Counting the bound states of the well r²e^(−r²)

In the continuum in three dimensions, H = −∇² + V(r) (ħ = 1, mass ½), with V(r) = −60r²e^(−r²). For E = 0 and −8, limit the number N(ℓ) of levels below E with angular momentum ℓ, and the total Σ(2ℓ + 1)N(ℓ).

Limits and their constants are rounded outwards to the digits shown (lower ones down, upper ones up), before being turned into whole counts. The tables' limits and the percentages come from the printed numbers.

In t = ln r, N(ℓ) counts the levels of −d²/dt² − q below −λ², where λ = ℓ + ½ and q = r²(E − V). At E = 0, q = 60r⁴e^(−r²), which peaks at r ≈ 1.4. As q ≤ 32.49 ≤ 6.5², only ℓ ≤ 5 can count (Hardy). Each nodal interval needs its own share of ∫q₊^p dt, where q₊ = max(q, 0) (Bargmann for p = 1, otherwise Glaser–Martin–Grosse–Thirring):
∫q₊ dt = 30, times 1/2, gives N ≤ 15.00/λ
∫q₊² dt = 675, times 3/16, gives N ≤ 126.6/λ³
∫q₊⁴ dt = 15946875/32 ≈ 498340, times 945/8192, gives N ≤ 57490/λ⁷
Solvable wells in t, with y ∝ r^b, give both limits. Pöschl and Teller's c + Ay/(1 + y)² has ⌈(√(A + b²/4) − 2√(λ² − c))/b − ½⌉ levels. A negative count means none. Interval arithmetic proves:
(a) Aimed at ℓ = 4, y = (r/1.4)^(5/2) allows q ≥ −51.74 + 336y/(1 + y)², so N ≥ ⌈6.849 − 4√(λ² + 51.74)/5⌉.
(b) Aimed at ℓ = 0, y = (r/1.3)⁴ allows q ≥ −4.41 + 136y/(1 + y)², so N ≥ ⌈2.458 − √(λ² + 4.41)/2⌉.
(c) Aimed at ℓ = 4, y = (r/1.4)⁴ allows q ≤ 2.58 + 120y/(1 + y)², so N ≤ ⌈2.284 − √(λ² − 2.58)/2⌉ for λ² > 2.58.
(d) Aimed at ℓ = 0, y = (r/1.3)⁴ allows q ≤ 0.03 + 148y/(1 + y)², so N ≤ ⌈2.583 − √(λ² − 0.03)/2⌉.
The table has the three integral limits that depend on λ, which are to be rounded down, and the lettered ones, which are to be rounded up. Then come the range that all the limits prove, and the true N from a validated node count.
ℓ | p=1 | p=2 | p=4 | (a) | (b) | (c) | (d) | proved | N
0 | 30.0 | 1020 | 7360000 | 1.08 | 1.37 | none | 2.35 | 2–3 | 2
1 | 10.0 | 37.6 | 3370 | 0.97 | 1.16 | none | 1.84 | 2 | 2
2 | 6.00 | 8.11 | 94.2 | 0.75 | 0.82 | 1.33 | 1.34 | 1–2 | 2
3 | 4.29 | 2.96 | 8.94 | 0.44 | 0.41 | 0.73 | 0.84 | 1 | 1
4 | 3.34 | 1.39 | 1.54 | 0.06 | −0.03 | 0.19 | 0.34 | 1 | 1
5 | 2.73 | 0.77 | 0.38 | −0.40 | −0.49 | −0.34 | −0.16 | 0 | 0
The total, 34, is bracketed by 2 + 6 + 5 + 7 + 9 = 29 and 3 + 6 + 10 + 7 + 9 = 35. For ℓ ≤ 5, Bargmann alone allows 167, and all the integrals 113. Numerically, as λ rises from ½, N drops at λ ≈ 2.64 and 4.76. These have Σλ ≈ 7.40 and Σλ³ ≈ 126.2, which are 49% and 99.7% of their Lieb–Thirring limits, 15.00 and 126.6.

At E = −8, q = 60r⁴e^(−r²) − 8r², which peaks at r ≈ 1.3 and vanishes at 0.395 and 1.78. As q ≤ 18.22 ≤ 4.5², only ℓ ≤ 3 can count. The integrals are about 12.3601, 163.22 and 38695, so N ≤ 6.181/λ, 30.61/λ³ and 4464/λ⁷.
Morse's c + A(2y − y²) has ⌈(√A − √(λ² − c))/|b| − ½⌉ levels.
(a) Aimed at ℓ = 0, y = (r/1.3)^(5/2) allows q ≥ −2.83 + 20(2y − y²), so N ≥ ⌈1.288 − 2√(λ² + 2.83)/5⌉.
(b) Aimed at ℓ = 2, y = (r/1.2)⁶ allows q ≤ 2.53 + 72y/(1 + y)², so N ≤ ⌈1.000 − √(λ² − 2.53)/3⌉ for λ² > 2.53.
(c) Aimed at ℓ = 0, y = (r/1.1)⁶ allows q ≤ 124y/(1 + y)², so N ≤ ⌈1.423 − λ/3⌉.
ℓ | p=1 | p=2 | p=4 | (a) | (b) | (c) | proved | N
0 | 12.4 | 245 | 572000 | 0.58 | none | 1.26 | 1–2 | 1
1 | 4.13 | 9.07 | 262 | 0.38 | none | 0.93 | 1 | 1
2 | 2.48 | 1.96 | 7.32 | 0.08 | 0.36 | 0.59 | 1 | 1
3 | 1.77 | 0.72 | 0.70 | −0.27 | −0.03 | 0.26 | 0 | 0
The total, 9, is bracketed by 1 + 3 + 5 = 9 and 2 + 3 + 5 = 10.